Second-order perturbation theory made rigorous: a lower bound on the ³P° energy of Tc³⁵⁺

In Tc³⁵⁺, N = 8 electrons move around a fixed nucleus of charge Z = 43. In atomic units their nonrelativistic Hamiltonian is H = Σ h_i + Σ 1/r_ij, with h = −½∇² − Z/r and the second sum over the 28 pairs. We bound E, the lowest energy with total spin S = 1, orbital angular momentum L = 1 and odd parity, in the continuum and not just in a basis set. H conserves those and the z components of S and L, so we fix them all. States and levels of H always mean those of this sector. Working is shown rounded, but the final bounds have been verified in interval arithmetic from the exact integrals. Bounds on E are rounded outwards, and the windows between them come from the printed numbers. Some other working uses unrounded values, so its last digits may not match, and a number printed as zero may only be small.

Shells and pairs
The levels of h are −Z²/2n², which is −924.5 for the K shell (1s) and −231.125 for the L shell (2s and 2p). Call everything orthogonal to them external, or X. There h ≥ −Z²/18 = −102.7. The lowest occupation of the shells is K²L⁶, with a one-electron energy of −(7/4)Z² = −3235.75. Its only ³P° term comes from the configuration 1s² 2s 2p⁵. Call it Φ. Here are the hydrogenic pair states ψ, with the mean number of pairs that Φ has in each. The last column is the squared norm of the part of ψ/r₁₂ in which both electrons are external.
pair | number | ⟨r₁₂⟩ | ⟨1/r₁₂⟩ | both external
1s² ¹S | 1 | 0.05087 | 26.88 | 354
1s2s ¹S | 1/2 | 0.1435 | 9.968 | 67.2
1s2s ³S | 3/2 | 0.1456 | 8.081 | 1.83
1s2p ¹P° | 5/2 | 0.1188 | 11.17 | 34.9
1s2p ³P° | 15/2 | 0.1251 | 9.706 | 8.10
2s² ¹S | 0 | 0.1969 | 6.467 | –
2s2p ¹P° | 1 | 0.1564 | 8.230 | 23.7
2s2p ³P° | 4 | 0.2071 | 5.711 | 2.94
2p² ¹S | 2/3 | 0.1589 | 9.322 | 60.7
2p² ³P | 6 | 0.1679 | 7.055 | 6.67
2p² ¹D | 10/3 | 0.1643 | 7.962 | 23.7
The pairs 2s² ¹S and 2p² ¹S have the same symmetry. The element between them is 0.04390 for r₁₂.

The upper bound
Summed over the pairs, the repulsion is 26.88 + (1/2)·9.968 + (3/2)·8.081 + (5/2)·11.17 + (15/2)·9.706 + 8.230 + 4·5.711 + (2/3)·9.322 + 6·7.055 + (10/3)·7.962 = 250.9, so the hydrogenic state has the energy −2984.9. With Z − q in place of Z in its orbitals, it has −(7/4)(Z² − q²) + 5.834(Z − q). That is least at q = 1.67, and gives E ≤ −2989.7. Hydrogenic orbitals with the separate charges 42.6 for 1s, 41.1 for 2s and 39.7 for 2p, made orthogonal in order of n, give E ≤ −2992.8.

Floors under the other states
Bazley's inequality says that 1/r₁₂ ≥ Π(Π r₁₂ Π)⁻¹Π for any projector Π on pair states. For each pair we may choose Π according to where the other electrons are, since that commutes with everything that acts on the pair. Take Π to project on the KK, KL or LL pair states, whichever makes the number of K electrons 2. The resulting Hamiltonian conserves the occupation of the shells. With two K electrons, each pair within the K and L shells keeps a repulsion of 1/⟨r₁₂⟩. The exception is 2s² ¹S with 2p² ¹S, whose 2 × 2 matrix has to be inverted. That gives them 5.413 and 6.707, with −1.496 between them. All other pairs keep nothing.

In K²L⁵X, the K and L electrons must have spin 1/2 or 3/2. Of such terms, 1s² 2s² 2p³ ⁴S° keeps the least repulsion, 19.66 + 6.969 + 3·6.867 + (3/2)·8.418 + (9/2)·7.990 + 5.413 + (3/2)·6.393 + (9/2)·4.828 + 3·5.957 = 150.4. In the same way, each other occupation that occurs in the sector has a floor under its energy.
occupation | one-electron energy ≥ | lowest term | repulsion kept | floor
K²L⁵X | −3107.3 | 1s² 2s² 2p³ ⁴S° | 150.4 | −2956.9
K²L⁴X² | −2978.9 | 1s² 2s² 2p² with 1s² 2p⁴ ³P | 111.8 | −2867.2
KL⁷ | −2542.4 | – | 0 | −2542.4
KL⁶X | −2414.0 | – | 0 | −2414.0
KL⁵X² | −2285.6 | – | 0 | −2285.6
L⁷X | −1720.6 | – | 0 | −1720.6
L⁶X² | −1592.2 | – | 0 | −1592.2
Of the remaining occupations that symmetry doesn't rule out, K²L³X³ has the lowest floor, −2771.5.
Φ itself keeps a repulsion of 200.6, for an energy of −3035.1. So far, then, E ≥ −3035.2.

Treating Φ exactly
We needn't give up any repulsion in Φ. Let μ = ⟨Φ|H|Φ⟩ = −2984.9, and let R = (H − μ)Φ be the residual. Divide the states orthogonal to Φ into parts, such that H is at least the operator that equals μ + g_c on part c, and let w_c be the squared norm of R in that part. For a state aΦ + Σ χ_c, completing the square in each χ_c gives
⟨H − μ + x⟩ ≥ x|a|² + Σ [2 Re(a⟨χ_c|R⟩) + (x + g_c)|χ_c|²] ≥ [x − Σ w_c/(x + g_c)]|a|².
So E ≥ μ − x whenever every x + g_c is positive and x ≥ Σ w_c/(x + g_c). This is the Feshbach–Schur, or Löwdin, bound. Each gap g_c is a floor less μ.

Since Φ is an eigenstate of Σ h_i, R is just the part of (Σ 1/r_ij)Φ that is orthogonal to Φ. Its weight in K²L⁴X² is 23.7 + 4·2.94 + (2/3)·60.7 + 6·6.67 + (10/3)·23.7 = 195. Its weight in K²L⁵X can be estimated from the spherical mean Y(r) of the potential that an outer electron feels from the others. The external part of Y times its orbital has a squared norm of ⟨Y²⟩ less the part within K and L, which is 3218 − 2890 = 329 for 2s and 3809 − 3492 = 317 for 2p. That adds up to 1915 over the outer electrons, and with exchange and the other moves it is 1636. Its whole squared norm is the variance σ² = 2623, and the lowest gap is g = 27.9. Temple's inequality would give x = σ²/g = 93.9. Our inequality with a single part needs x(x + 27.9) = 2623, or x = 39.1. But not all of R lies at the lowest floor. With one part for each occupation, x = 30.3:
part | weight w | gap g | w/(x + g)
K²L⁵X | 1636 | 27.9 | 28.1
K²L⁴X² | 195 | 117.7 | 1.3
KL⁷ | 51.3 | 442.5 | 0.1
KL⁶X | 195 | 570.9 | 0.3
KL⁵X² | 184 | 699.3 | 0.3
L⁷X | 6.85 | 1264 | 0.0
L⁶X² | 354 | 1393 | 0.2

Step 1
We can divide a part further by the hydrogenic shell n of its external electrons, counting the continuum as n = ∞. Beyond shell n, each has h ≥ −Z²/2(n + 1)². At each step we try separating the next shell wherever we can, as far as n = 4 for one external electron and n = 3 for two.

Fixing the angular momentum l of a lone external electron fixes the parity of the others and limits their L, which can rule out their lowest term. In each part of K²L⁵X that isn't yet divided by l, we try separating the l with the most weight among those that would raise the floor.

The Hamiltonian H′ behind the floors discards D = H − H′ ≥ 0, whose mean in Φ is Δ = 250.9 − 200.6 = 50.2. With P = |Φ⟩⟨Φ|, our bound amounts to dropping (1 − P)D(1 − P). If we drop (1 − τP)D(1 − τP) instead, R is multiplied by τ, and Φ loses (1 − τ)²Δ. Writing s = Σ w_c/(x + g_c), the condition becomes x ≥ (1 − τ)²Δ + τ²s, which at the best τ is x ≥ sΔ/(s + Δ).

Of the seven divisions that we try, we list the best two.
try | x falls by
separate n = 3 in K²L⁵X | 6.0
separate l = 1 in K²L⁵X | 1.1
use the discarded repulsion | 9.4
So we use the discarded repulsion. Then x = 20.9, with s = 35.8.

Step 2
Of the seven divisions that we try, we list the best three.
try | x falls by
separate n = 3 in K²L⁵X | 3.4
separate l = 1 in K²L⁵X | 0.6
separate n = 3 in K²L⁴X² | 0.1
So we separate n = 3 in K²L⁵X. Then x = 17.5, with:
part | weight w | gap g | w/(x + g)
K²L⁵X with n = 3 for X | 593 | 27.9 | 13.0
K²L⁵X with n ≥ 4 for X | 1043 | 72.9 | 11.5

Step 3
The floors don't need any repulsion in Φ. So where Π would put a pair's electron back in the L shell to make K²L⁶, we can instead project on pairs with that electron in shell n = 3. The largest eigenvalue of r₁₂ is under 13.62/Z with a K partner and 16.81/Z with an L partner, so that shell's floor in K²L⁵X rises by 43(2/13.62 + 5/16.81) = 19.1. But Φ then keeps only its KK repulsion, so Δ grows to 231.2.

Of the eight divisions that we try, we list the best three.
try | x falls by
separate l = 1 in K²L⁵X with n = 3 for X | 0.3
separate n = 4 in K²L⁵X | 0.7
separate n = 3 in K²L⁴X² | 0.2
let the n = 3 electron of K²L⁵X feel the repulsion | −2.8
So we separate n = 4 in K²L⁵X. Then x = 16.9, with:
part | weight w | gap g | w/(x + g)
K²L⁵X with n = 4 for X | 164 | 72.9 | 1.8
K²L⁵X with n ≥ 5 for X | 879 | 93.7 | 8.0

Step 4
Of the eight divisions that we try, we list the best three.
try | x falls by
separate l = 1 in K²L⁵X with n = 3 for X | 0.4
separate l = 1 in K²L⁵X with n ≥ 5 for X | 0.1
separate n = 3 in K²L⁴X² | 0.2
let the n = 3 electron of K²L⁵X feel the repulsion | −2.3
So we separate l = 1 in K²L⁵X with n = 3 for X, for which the lowest term is 1s² 2s 2p⁴ ⁴P. Then x = 16.5, with:
part | weight w | gap g | w/(x + g)
K²L⁵X with l = 1 and n = 3 for X | 515 | 32.1 | 10.6
K²L⁵X with l ≠ 1 and n = 3 for X | 78.0 | 27.9 | 1.8

Step 5
Of the seven divisions that we try, we list the best three.
try | x falls by
separate l = 1 in K²L⁵X with n = 4 for X | 0.0
separate l = 1 in K²L⁵X with n ≥ 5 for X | 0.1
separate n = 3 in K²L⁴X² | 0.2
let the n = 3 electron of K²L⁵X feel the repulsion | −2.3
We keep a try only if it lowers x by at least 0.2, before rounding. Here none does, so we stop.

The proof
Take x = 16.6. The lowest gap of any state is 27.9, so every x + g_c is positive, and Σ w_c/(x + g_c) = 515.06/48.656 + 78.033/44.543 + 163.75/89.484 + 879.09/110.28 + 195.09/134.31 + 51.314/459.11 + 195.24/587.51 + 184.42/715.91 + 6.8527/1280.9 + 354.24/1409.3 = 24.55. With Δ = 50.25, that makes sΔ/(s + Δ) = 16.49 ≤ x. So E ≥ μ − 16.6, with μ ≥ −2984.9.

Result
−3001.5 ≤ E ≤ −2992.8. The window of 8.7 is 3.5% of the hydrogenic state's repulsion, where Bazley's inequality alone left 42.4.